Bosons with frustrated hopping on the triangular lattice at fixed chemical potential: moment bootstrap

Each site of the infinite triangular lattice holds any number of bosons, n = b†b. A site has 6 neighbours.
H = Σ_⟨ij⟩ (b_i†b_j + h.c.) + (5/2) Σ n_i(n_i − 1) − ½ Σ n_i.
Bound e, the lowest energy per site over all particle numbers.

Bounds and proved ranges are rounded outwards (lower ends down, upper ends up). Gaps come from the rounded bounds.

For a first lower bound, dropping (b_i + b_j)†(b_i + b_j) ≥ 0 from every bond leaves (5/2)n(n − 1) − (13/2)n on each site. For n = 0, 1, 2, … this convex function starts 0, −13/2, −8, −9/2, 4, so e ≥ −8.

Trial states give the upper bounds −1.856 from a mean-field product with ⟨n⟩ = 0.97 and |⟨b⟩| = 0.91; −1.878 from a product of clusters of 3 sites.

The bootstrap works with the moments of a large periodic lattice's ground state, which stays a ground state when averaged over the space group, complex conjugation and the global phase. Let 1 be a neighbour of site 0, and average over the choices. Then
e = −½⟨n⟩ + (5/2)⟨b†²b²⟩ + 6⟨b₀†b₁⟩.
Minimizing this under constraints that the ground state obeys gives a lower bound. For any operators O, the matrix ⟨O†O′⟩ is positive (positivity), and ⟨[H, O]⟩ = 0 (stationarity). As no O can lower the energy, the matrix G(O, O′) = ½⟨O†[H, O′] + O′†[H, O]⟩ is positive too (stability). For example,
G(b, b) = ½⟨n⟩ − 5⟨b†²b²⟩ − 6⟨b₀†b₁⟩
G(b†, b†) = −1/2 + (19/2)⟨n⟩ + 5⟨b†²b²⟩ + 6⟨b₀†b₁⟩
G(n, n) = −6⟨b₀†b₁⟩
G(b², b²) = −4⟨b†²b²⟩ − 10⟨b†³b³⟩ − 12⟨b₀†²b₀b₁⟩
G(b†b², b†b²) = −(9/2)⟨b†²b²⟩ − (29/2)⟨b†³b³⟩ − 5⟨b†⁴b⁴⟩ − 12⟨b₀†²b₀b₁⟩ − 6⟨b₀†³b₀²b₁⟩
G(b†², b†²) = 8 + 76⟨n⟩ + 64⟨b†²b²⟩ + 10⟨b†³b³⟩ + 24⟨b₀†b₁⟩ + 12⟨b₀†²b₀b₁⟩
G(b, b†b²) = −(9/2)⟨b†²b²⟩ − 5⟨b†³b³⟩ − 6⟨b₀†²b₀b₁⟩

The first rung is positivity for the operators 1, b₀², b₀³, and b, b† and n on site 0 and its 6 neighbours. Later rungs add stationarity and stability, which grow with the moments in use, and these groups of operators with their adjoints (not counting any that the first rung has):
hops (12 operators): b_i†b_j, n_j on bonds at site 0
far (24 operators): b within two steps
cubics (62 operators): b_i, n_i b_i, n_i b_j, b_i†b_j² on the hops' bonds
pairs (25 operators): b_i², b_i b_j there
quartics (37 operators): b_i†²b_i², b_i†²b_i b_j, n_i n_j there
integers: ⟨O†(n₀ − m)(n₀ − m − 1)O′⟩ is positive, for m = 0…3 and O of degree 2 or less
Each dual certificate is checked in interval arithmetic. Its residual is controlled by a priori bounds ⟨b†ᵏbᵏ⟩ ≤ 2.3, 3.0, 4.8, 8.6, … for k = 1, 2, …, which follow from G(bᵏ, bᵏ) ≥ 0.

Each row keeps the earlier constraints. Where there was a choice, the first column shows the gap that each candidate would leave, and the best was taken. Gaps to −1.878 are relative to the size of the best trial state's hopping energy, which is 2.46.
gap if added | added | moments | largest matrix | e ≥ | gap | seconds (other candidates excluded)
– | first rung | 9 | 8 | −3.601 | 70% | 0.03
– | stationarity and stability | 14 | 8 | −3.601 | 70% | 0.03
hops 31%, far 70%, cubics 36%, pairs 70%, quartics 65%, integers 66% | hops | 61 | 20 | −2.647 | 31% | 0.07
far 31%, cubics 25%, pairs 30%, quartics 23%, integers 31% | quartics | 168 | 57 | −2.432 | 23% | 0.2
far 22%, cubics 20%, pairs 23%, integers 22% | cubics | 406 | 57 | −2.362 | 20% | 1
far 16%, pairs 20%, integers 20% | far | 527 | 57 | −2.279 | 16% | 2
pairs 16%, integers 16% | integers | 527 | 57 | −2.267 | 16% | 2
– | pairs | 527 | 57 | −2.264 | 16% | 3
The last rung has 51 stationarity equations. Its gap is 32% without stability, 25%* without quartics, 22% without cubics, 22% without hops, 20% without far and still 16% without any one of integers, stationarity or pairs. An asterisk means that the solver stalled short of the optimum, and the entry is the best that was certified with those constraints or some of them.

Some optimal moments of the first and last rungs follow. They are uncertified, and quantities at an optimum use their unrounded values. Extremizing a moment on the last rung, with the energy held below the best trial state's, proves a range for it. A dash marks a first-rung moment that isn't in e.
moment | first rung | last rung | proved range
⟨n⟩ | 1.20 | 1.03 | 0.77 to 1.23
⟨b†²b²⟩ | 0.24 | 0.39 | 0.09 to 0.64
⟨b₀†b₁⟩ | −0.60 | −0.45 | −0.53 to −0.28
⟨n₀n₁⟩ | – | 1.03 | 0.49 to 1.48
⟨b†³b³⟩ | – | 0.06 | −0.01 to 0.20
At the last optimum, G(b, b†b²)² ≤ G(b, b) G(b†b², b†b²) reads 0.386² ≤ 1.29 × 1.12. The bounds leave open whether the density is exactly 1. In all, −2.264 ≤ e ≤ −1.878. Fitted to the last rung's moments, the operator A ≈ b₀ + 0.57n₀b₀ + 0.42 Σ_j b_j − 0.058n₀ Σ_j b_j + 0.13 Σ_j n_j b_j has ⟨A†A⟩ = 0.0021 before rounding, against 1.0 for its first term alone, so its square is a nearly tight constraint.

With stationarity, stability, hops, quartics and cubics added, at other chemical potentials:
coefficient of Σ n | e ≥ | trial state's e | ⟨n⟩
3/4 | −1.24 | −0.83 | 0.44 to 1.03
−7/4 | −3.82 | −3.26 | 0.91 to 1.55
−3 | −5.60 | −4.98 | 1.18 to 1.80